Ground-state bootstrap of a Fermi–Pasta–Ulam–Tsingou chain with fixed ends

On the whole of ℝ³, with ħ = 1, H = ½(p_x² + p_y² + p_z²) + V and
  V = 0.25[x³ + (y − x)³ + (z − y)³ − z³] + 0.5[x⁴ + (y − x)⁴ + (z − y)⁴ + z⁴].
Bound the ground energy E₀ on both sides.

Bounds, including derived ones, are rounded outwards (lower ones down, upper ones up). Widths, growth factors and percentages come from the printed numbers, and keep two significant digits.

Expanded, V = x⁴ − 2x³y + 3x²y² − 2xy³ + y⁴ − 2y³z + 3y²z² − 2yz³ + z⁴ + 0.75x²y − 0.75xy² + 0.75y²z − 0.75yz². The ground state is invariant under (x, y, z) → (−z, −y, −x). The partial derivatives of V are
  V_x = 4x³ − 6x²y + 6xy² − 2y³ + 1.5xy − 0.75y²
  V_y = −2x³ + 6x²y − 6xy² + 4y³ − 6y²z + 6yz² − 2z³ + 0.75x² − 1.5xy + 1.5yz − 0.75z²
  V_z = −2y³ + 6y²z − 6yz² + 4z³ + 0.75y² − 1.5yz
Stationarity, ⟨[H, O]⟩ = 0, gives
  O = xp_x: ⟨p_x²⟩ = 4⟨x⁴⟩ − 6⟨x³y⟩ + 6⟨x²y²⟩ − 2⟨xy³⟩ + 1.5⟨x²y⟩ − 0.75⟨xy²⟩
  O = yp_y: ⟨p_y²⟩ = −2⟨x³y⟩ + 6⟨x²y²⟩ − 6⟨xy³⟩ + 4⟨y⁴⟩ − 6⟨y³z⟩ + 6⟨y²z²⟩ − 2⟨yz³⟩ + 0.75⟨x²y⟩ − 1.5⟨xy²⟩ + 1.5⟨y²z⟩ − 0.75⟨yz²⟩
  O = p_x: 4⟨x³⟩ − 6⟨x²y⟩ + 6⟨xy²⟩ − 2⟨y³⟩ + 1.5⟨xy⟩ − 0.75⟨y²⟩ = 0
  O = xp_y − yp_x: −2⟨x⁴⟩ + 2⟨x³y⟩ − 2⟨xy³⟩ − 6⟨xy²z⟩ + 6⟨xyz²⟩ − 2⟨xz³⟩ + 2⟨y⁴⟩ + 0.75⟨x³⟩ − 1.5⟨x²y⟩ − 1.5⟨xy²⟩ + 1.5⟨xyz⟩ − 0.75⟨xz²⟩ + 0.75⟨y³⟩ = 0
  O = yp_z − zp_y: 2⟨x³z⟩ − 6⟨x²yz⟩ + 6⟨xy²z⟩ − 2⟨y⁴⟩ + 2⟨y³z⟩ − 2⟨yz³⟩ + 2⟨z⁴⟩ − 0.75⟨x²z⟩ + 1.5⟨xyz⟩ + 0.75⟨y³⟩ − 1.5⟨y²z⟩ − 1.5⟨yz²⟩ + 0.75⟨z³⟩ = 0
So E₀ = ⟨ε⟩, with ε = 3x⁴ − 6x³y + 9x²y² − 6xy³ + 3y⁴ − 6y³z + 9y²z² − 6yz³ + 3z⁴ + 1.875x²y − 1.875xy² + 1.875y²z − 1.875yz².

Every state has ⟨O†O⟩ ≥ 0, and the ground state also has ⟨O†[H, O]⟩ ≥ 0, as O cannot lower its energy. For O = ∂_x + W, with a polynomial W, these are ⟨P⟩ ≥ 0 and ⟨N⟩ ≥ 0, where
  P = xV_x + W² − W_x, N = ½V_xx − 2WV_x + 0.5|∇W|², and likewise in the other variables.

From below:
  O = ∂_x + 1.3x − 0.4y − 0.1z + 0.1x² + 0.2xy − 0.1y²: P₁ = 4.01x⁴ − 5.96x³y + 6.02x²y² − 2.04xy³ + 0.01y⁴ + 0.26x³ + 1.94x²y − 0.02x²z − 1.17xy² − 0.04xyz + 0.08y³ + 0.02y²z + 1.69x² − 1.04xy − 0.26xz + 0.16y² + 0.08yz + 0.01z² − 0.2x − 0.2y − 1.3
  O = ∂_y − 0.5x + 1.4y − 0.5z + 0.2x² − 0.3xy + 0.3yz − 0.2z²: P₂ = 0.04x⁴ − 2.12x³y + 6.09x²y² + 0.12x²yz − 0.08x²z² − 6xy³ − 0.18xy²z + 0.12xyz² + 4y⁴ − 6y³z + 6.09y²z² − 2.12yz³ + 0.04z⁴ − 0.2x³ + 1.61x²y − 0.2x²z − 2.34xy² + 0.2xz² + 2.34y²z − 1.61yz² + 0.2z³ + 0.25x² − 1.4xy + 0.5xz + 1.96y² − 1.4yz + 0.25z² + 0.3x − 0.3z − 1.4
  O = ∂_z − 0.1x − 0.4y + 1.3z + 0.1y² − 0.2yz − 0.1z²: P₃ = 0.01y⁴ − 2.04y³z + 6.02y²z² − 5.96yz³ + 4.01z⁴ − 0.02xy² + 0.04xyz + 0.02xz² − 0.08y³ + 1.17y²z − 1.94yz² − 0.26z³ + 0.01x² + 0.08xy − 0.26xz + 0.16y² − 1.04yz + 1.69z² + 0.2y + 0.2z − 1.3
  ε − 0.5P₁ − 0.5P₂ − 0.5P₃ = 0.975x⁴ − 1.96x³y + 2.945x²y² − 0.06x²yz + 0.04x²z² − 1.98xy³ + 0.09xy²z − 0.06xyz² + 0.99y⁴ − 1.98y³z + 2.945y²z² − 1.96yz³ + 0.975z⁴ − 0.03x³ + 0.1x²y + 0.11x²z − 0.11xy² − 0.11xz² + 0.11y²z − 0.1yz² + 0.03z³ − 0.975x² + 1.18xy + 0.01xz − 1.14y² + 1.18yz − 0.975z² − 0.05x + 0.05z + 2
This equals 1.3 + vᵀGv, where the positive pivots of G's Gaussian elimination show that it is a sum of squares:
  v = (z², yz, y², xy, x², z, x, 1), G = [0.975, −0.98, 0.49, −0.03, 0.02, 0.015, −0.055, −0.54; −0.98, 1.965, −0.99, 0.045, −0.03, −0.05, 0.05, 0.59; 0.49, −0.99, 0.99, −0.99, 0.49, 0.055, −0.055, −0.57; −0.03, 0.045, −0.99, 1.965, −0.98, −0.05, 0.05, 0.59; 0.02, −0.03, 0.49, −0.98, 0.975, 0.055, −0.015, −0.54; 0.015, −0.05, 0.055, −0.05, 0.055, 0.105, 0.005, 0.025; −0.055, 0.05, −0.055, 0.05, −0.015, 0.005, 0.105, −0.025; −0.54, 0.59, −0.57, 0.59, −0.54, 0.025, −0.025, 0.7], pivots ≈ 0.98, 0.98, 0.49, 0.059, 0.48, 0.098, 0.097, 0.021
Hence E₀ ≥ 1.3.

From above:
  O = ∂_x + 3x − 0.1y − 0.1z: N₄ = −24x⁴ + 36.8x³y + 0.8x³z − 37.2x²y² − 1.2x²yz + 13.2xy³ + 1.2xy²z − 0.4y⁴ − 0.4y³z − 9x²y + 4.8xy² + 0.3xyz − 0.15y³ − 0.15y²z + 6x² − 6xy + 3y² + 0.75y + 4.51
  O = ∂_y − 0.1x + 3.1y − 0.1z: N₅ = −0.4x⁴ + 13.6x³y − 0.4x³z − 38.4x²y² + 1.2x²yz + 38xy³ − 2.4xy²z + 1.2xyz² − 0.4xz³ − 24.8y⁴ + 38y³z − 38.4y²z² + 13.6yz³ − 0.4z⁴ + 0.15x³ − 4.95x²y + 0.15x²z + 9.3xy² − 0.15xz² − 9.3y²z + 4.95yz² − 0.15z³ + 3x² − 6xy + 6y² − 6yz + 3z² − 0.75x + 0.75z + 4.815
  O = ∂_z − 0.1x − 0.1y + 3z: N₆ = −0.4xy³ + 1.2xy²z − 1.2xyz² + 0.8xz³ − 0.4y⁴ + 13.2y³z − 37.2y²z² + 36.8yz³ − 24z⁴ + 0.15xy² − 0.3xyz + 0.15y³ − 4.8y²z + 9yz² + 3y² − 6yz + 6z² − 0.75y + 4.51
  −ε − 0.17N₄ − 0.17N₅ − 0.17N₆ − 0.02V_x + 0.02V_z = 1.148x⁴ − 2.568x³y − 0.068x³z + 3.852x²y² − 2.636xy³ − 0.068xz³ + 1.352y⁴ − 2.636y³z + 3.852y²z² − 2.568yz³ + 1.148z⁴ − 0.1055x³ + 0.6165x²y − 0.0255x²z − 0.6675xy² + 0.0255xz² + 0.6675y²z − 0.6165yz² + 0.1055z³ − 1.53x² + 2.01xy − 2.01y² + 2.01yz − 1.53z² + 0.1275x − 0.1275z − 2.35195
This is −3.5 plus a sum of squares, whose exact Gram matrix has size 10.
Hence E₀ ≤ 3.5.

Give weight 1 to x, y and z and weight 2 to each momentum. Both conditions, for all O up to a total weight, and stationarity, for products of two such O, form a semidefinite program in the moments. Its least and greatest ⟨H⟩ bound E₀, and its duals are checked exactly. The width between the bounds is relative to the zero-point energy, E₀ − min V ≈ 2.16.

constraints | free moments | lower | upper | width | seconds
⟨V⟩ with position moments only | 18 | −0.0019 | none | — | 0.02
weight 2, without ⟨O†[H, O]⟩ ≥ 0 | 16 | 1.53 | none | — | 0.03
weight 2 (13 operators) | 24 | 1.53 | 3.19 | 0.77 | 0.06
weight 3 (32 operators) | 68 | 2.1552 | 2.224 | 0.032 | 0.4
weight 4 (71 operators) | 135 | 2.161087 | 2.16203 | 4.4×10⁻⁴ | 4
weight 5 (140 operators) | 274 | 2.16113320 | 2.1611355 | 1.1×10⁻⁶ | 46

Trial states give E₀ ≤ 2.40 (Hartree product) and E₀ ≤ 2.16113342 (24 oscillator states a variable). The bootstrap's upper bound passes the first at weight 3.

With constraints left out at weight 3, each bound's distance from the opposite end of the best interval, [2.16113320, 2.16113342], grows by the factor in brackets:

restriction | lower | upper
no O above weight 2 mixes variables | 1.94 (×37) | 2.56 (×6.3)
no O above weight 2 mixes three variables | 2.1548 (×1.1) | 2.224 (×1.0)
⟨O†O⟩ only without momenta | 0.66 (×250) | 2.97 (×13)
⟨O†[H, O]⟩ ≥ 0 only to weight 2, stationarity kept | 1.53 (×110) | 3.19 (×16)
no O of weight 3 acts on x or z | 1.63 (×90) | 3.09 (×15)

The same constraints bound other means. The further columns are uncertified.

mean of | certified at weight 3 | a loose optimum at weight 2, without ⟨O†[H, O]⟩ ≥ 0 | Hartree product state
x | [0.006, 0.030] | 0.017 | 0.041
x² | [0.295, 0.313] | 0.43 | 0.25
y² | [0.315, 0.344] | 0.46 | 0.22
xy | [0.102, 0.119] | 0.16 | 0 within 10⁻⁴
xz | [0.040, 0.060] | 0.078 | −0.0016
x⁴ | [0.254, 0.273] | 0.19 | 0.17
p_x² | [0.950, 0.983] | 0.67 | 1.02

The variance of x is at least 0.294, so the dipole sum rule makes its polarizability at least 4 × 0.294² ≥ 0.345. A Gaussian with variances 0.24, 0.22 and 0.24, centred at (0.04, 0, −0.04), gives E₀ ≤ 2.411, above the best upper bound by 12% of the zero-point energy. The harmonic approximation min V + ½Σω, with min V ≈ −0.0018 and ω ≈ 0.33, 0.64, 0.87, gives 0.9182, which is provably too low.